Ground state of 6 logarithmic charges on the interval (0, 1) beside 2 fixed charges

6 classical unit charges move on the interval (0, 1), with the pair energy −ln|x − x′|. Each also has the energy U(x) = −3 ln|x| − 3 ln|x − 1|, from a charge 3 fixed at 0 and a charge 3 fixed at 1. Find the lowest energy E₀, and how close small clusters come to it from below.

Bounds are rounded outwards (lower ones down, upper ones up). Gaps come from the printed bounds.

With the order fixed, every term is convex, so the energy lies above its tangent plane and a stationary point is that sector's minimum. Following Stieltjes, let y = Π(x − x_i). The force on x_i from the other mobile charges is y″/(2y′), and must equal U′ = −3/x − 3/(x − 1). So (x² − x)y″ + (12x − 6)y′ vanishes at all 6 zeros of y, and is a multiple of y. The leading power fixes the factor as 102.

The operator acts as x ↦ 12x − 6, x² ↦ 26x² − 14x, x³ ↦ 42x³ − 24x², x⁴ ↦ 60x⁴ − 36x³, x⁵ ↦ 80x⁵ − 50x⁴, x⁶ ↦ 102x⁶ − 66x⁵. Matching powers from the top, each coefficient is the one before times −3, −25/21, −3/5, −6/19, −7/45, −1/17, so y is proportional to the shifted Jacobi polynomial 2261x⁶ − 6783x⁵ + 8075x⁴ − 4845x³ + 1530x² − 238x + 14, with zeros at 0.148, 0.279, 0.425, 0.575, 0.721, 0.852.

The energy needs only symmetric functions. The discriminant Π(x_i − x_j)² is 2⁴·5⁵·7⁻⁷·17⁻⁵·19⁻⁷, while |y(0)| = 2·17⁻¹·19⁻¹ and |y(1)| = 2·17⁻¹·19⁻¹. So
E₀ = −8 ln 2 − 2.5 ln 5 + 3.5 ln 7 + 8.5 ln 17 + 9.5 ln 19,
which lies between 49.296397 and 49.296398.

Cluster bounds, for comparison. Averaging over all subsets of m charges, E is 30/(m(m − 1)) times the mean energy of a subset in the weaker field tU, with t = (m − 1)/5. The same equation gives a subset's minimum. The last column is the gap per pair, relative to the unit coupling.
m | t | polynomial | best positions | minimum | factor | lower bound | gap
2 | 1/5 | 17x² − 17x + 3 | 0.229, 0.771 | 2.69341 | 15 | 40.401 | 59%
3 | 2/5 | 26x³ − 39x² + 17x − 2 | 0.19, 0.5, 0.81 | 8.97544 | 5 | 44.877 | 29%
4 | 3/5 | 2074x⁴ − 4148x³ + 2856x² − 782x + 69 | 0.17, 0.383, 0.617, 0.83 | 18.81446 | 5/2 | 47.036 | 15%
5 | 4/5 | 12118x⁵ − 30295x⁴ + 28470x³ − 12410x² + 2465x − 174 | 0.157, 0.319, 0.5, 0.681, 0.843 | 32.24696 | 3/2 | 48.370 | 6.2%